Boundary terms in a cluster bound for the t–J–V model on the diamond chain with flux π at n = 8/9

Spin-½ electrons move on an infinite one-dimensional lattice with sites A, B and C in each cell, and the operators c are projected so that no site is doubly occupied. Each cell's bonds, with the far end's cell offset in brackets, are A–B, A–C, B–A(1), with t = 1; C–A(1), with t = −1. Coordination numbers are 4 for A, and 2 for B and C.

  H = Σ_bonds [−t T_ij + V n_i n_j + J(S_i·S_j − (1/4) n_i n_j)],

with T_ij = Σ_σ (c†_iσ c_jσ + h.c.), n_i = n_i↑ + n_i↓ and S_i the spin at i. Here V = 2 and J = 0.3. There are n = 8/9 electrons per site, or 8/3 per cell, and e is the ground-state energy per site.

Take the cluster A0 B0 C0 A1 B1, with sites numbered 1 to 5 in that order. Sites are named by position, so B1 is site B of cell 1. Which equalities between the means of equivalent operators raise its lower bound on e most, starting from equal weights?

Bounds are rounded outwards (lower ones down, upper ones up). Gaps and percentages come from the printed numbers.

Averaging a ground state over the lattice's symmetries keeps its energy and gives equivalent terms equal means. The equivalent sites are B ~ C. Symmetries may change signs of c, so within a type a hopping on a bond of opposite t counts with a minus sign. So if a cluster operator h has the same total coefficient, for each type of term, as one cell of H − μ Σ n_i, then 3e − (8/3)μ = ⟨h⟩, which is at least the lowest level λ of h over all sectors of particle number and Sᶻ. Each bound has its own best μ, and a cluster's means refer to a mixture of the lowest states of h with the right density. The cluster has the bonds 12 13 24 34 45. Equal weights give
  h = −0.8(T_12 + T_13 + T_24 + T_45) + 0.8 T_34 + 0.24(S_1·S_2 + S_1·S_3 + S_2·S_4 + S_3·S_4 + S_4·S_5) + 1.54(n_1 n_2 + n_1 n_3 + n_2 n_4 + n_3 n_4 + n_4 n_5) − μ[0.5(n_1 + n_4) + (2/3)(n_2 + n_3 + n_5)],
and e ≥ 1.3113 at μ ≈ 9.71. The largest sector has 30 states. Some of the means that should agree are (uncertified)
  T_12 0.043, T_13 0.043, T_24 0.268, −T_34 0.268, T_45 0.174;
  S_1·S_2 −0.476, S_1·S_3 −0.476, S_2·S_4 −0.143, S_3·S_4 −0.143, S_4·S_5 −0.202;
  n_1 n_2 0.950, n_1 n_3 0.950, n_2 n_4 0.425, n_3 n_4 0.425, n_4 n_5 0.444;
  n_1 0.984, n_4 0.458;
  n_2 0.966, n_3 0.966, n_5 0.986.

Upper bounds come from trial states. Uncorrelated sites, filled at random, have energy 2464/1215. A Fermi sea with one fixed spin direction on each site in a tripled cell (a net spin of 0.22 per site, densities that differ by up to 0.86 on equivalent sites) gives e ≤ 1.5548. Matrix-product states of bond dimension 16 and 40 give e ≤ 1.4832 and 1.4814. A gap is the distance from a lower bound to 1.4814, relative to the energy 2464/1215 − 1.4814 ≈ 0.5466 gained over the uncorrelated sites.

If operators F and G are equivalent in the lattice, a multiple of F − G may be added to h, and the best one forces ⟨F⟩ = ⟨G⟩. The sign changes can also make a mean vanish. Such operators are left out here, although forcing them to zero may gain more than any of these relations. We write S_ij = ½ c†_i σ c_j + h.c. (σ being the Pauli matrices). For the five types of operator whose means disagree most, among simple ones on up to three orbitals, imposing just the most violated relation gives
  n_1 − n_4, with mean 0.526: e ≥ 1.4135;
  n_1 n_2 − n_3 n_4, with mean 0.525: e ≥ 1.4027;
  n_1 n_2 n_3 − n_2 n_3 n_4, with mean 0.525: e ≥ 1.4135;
  S_2·S_4 − S_1·S_3, with mean 0.333: e ≥ 1.3227;
  n_3 S_2·S_4 − n_2 S_1·S_3, with mean 0.305: e ≥ 1.3225.
Each step below makes such trials and keeps the best, reoptimizing all coefficients. An arrow is a translation, and ~ another symmetry.
step | F | G | their sites | ⟨F⟩, ⟨G⟩ before | both after | lower bound | its rise as a share of the starting gap
1 | n_1 | n_4 | A0 → A1 | 0.984, 0.458 | 0.757 | 1.4135 | 60%
2 | n_1 S_2·S_3 | n_4 S_2·S_3 | A0 B0 C0 ~ A1 B0 C0 | 0.157, −0.085 | 0.060 | 1.4210 | 4.4%
3 | T_13 | T_45 | A0 C0 ~ A1 B1 | 0.237, 0.087 | 0.145 | 1.4333 | 7.2%
4 | T_12 | T_13 | A0 B0 ~ A0 C0 | 0.258, 0.145 | 0.183 | 1.4406 | 4.3%
5 | S_2·S_4 | S_4·S_5 | B0 A1 ~ A1 B1 | −0.251, −0.310 | −0.279 | 1.4408 | 0.1%
6 | S_3·S_4 | S_1·S_2 | C0 A1 ~ A0 B0 | −0.248, −0.307 | −0.270 | 1.4411 | 0.2%
7 | S_4·S_5 | S_1·S_3 | A1 B1 ~ A0 C0 | −0.267, −0.334 | −0.259 | 1.4440 | 1.7%
8 | S_4·S_12 | S_1·S_24 | A1 A0 B0 ~ A0 B0 A1 | −0.047, −0.058 | −0.051 | 1.4443 | 0.2%
9 | S_4·S_13 | −S_1·S_34 | A1 A0 C0 ~ A0 C0 A1 | −0.048, −0.060 | −0.052 | 1.4447 | 0.2%

At step 4 the largest mismatch, 0.218 between n_2 T_14 and −n_3 T_14, would have gained 0.0002, against 0.0073 for the one kept. Steps 2, 8 and 9 bring in operators that h did not contain. Rounded to three decimals, the final certificate, at μ = 8.577, adds to h
  0.98(n_1 − n_4) − 0.19(n_1 S_2·S_3 − n_4 S_2·S_3) + 0.814(T_13 − T_45) + 0.406(T_12 − T_13) + 0.155(S_2·S_4 − S_4·S_5) + 0.184(S_3·S_4 − S_1·S_2) + 0.203(S_4·S_5 − S_1·S_3) + 0.257(S_4·S_12 − S_1·S_24) + 0.21(S_4·S_13 + S_1·S_34).
With 0, 1, 2, … electrons the lowest levels are about 0.00, −7.48, −12.95, −18.17, −18.538, −18.538. The proved minimum gives e ≥ [−18.5381 + 8.577 × 8/3]/3 ≥ 1.4446. A separate certificate, not shown, has less rounded coefficients, and its own minimum over all particle numbers gives 1.4447.

Optimizing the weights of H's terms imposes 15 relations and gives 1.4477. Whole families add to that:
family | more relations | lower bound | share of that gap closed
+ n_k S_i·S_j | 10 | 1.4489 | 3.6%
+ S_k·S_ij | 10 | 1.4488 | 3.3%
+ n_k T_ij | 10 | 1.4481 | 1.2%
+ the families on up to three orbitals together | 32 | 1.4491 | 4.2%
The single families' largest mismatches at the optimized weights are n_4 S_2·S_3 0.082 against n_1 S_2·S_3 0.046; S_2·S_13 −0.022 against −S_2·S_34 −0.048; −n_4 T_23 0.010 against n_1 T_23 −0.010.
The family n_k n_i n_j, with two relations, gains next to nothing alone and has no row. The last row took 0.2 s from a warm start, and the nine chosen relations reach 97% of its gain over their starting point.

The gap 0.0323 of the best bound splits among the terms of H by the difference of their uncertified means (each T as on the first bond of its type):
term | coefficient per site | mean in the bound | in the best trial state | part of the gap
T_ij | −4/3 | 0.1876 | 0.1690 | 0.0248
S_i·S_j | 0.4 | −0.2690 | −0.2276 | 0.0166
n_i n_j | 77/30 | 0.7040 | 0.7004 | −0.0092
These approximate parts add up to 0.0322.

Result: 1.4491 ≤ e ≤ 1.4814, a gap of 5.9%. The lower bound comes from adding the families on up to three orbitals together, by a separate certificate that is not shown. The best mean-field energy found, 1.5548, is too high by 0.0734 to 0.1057.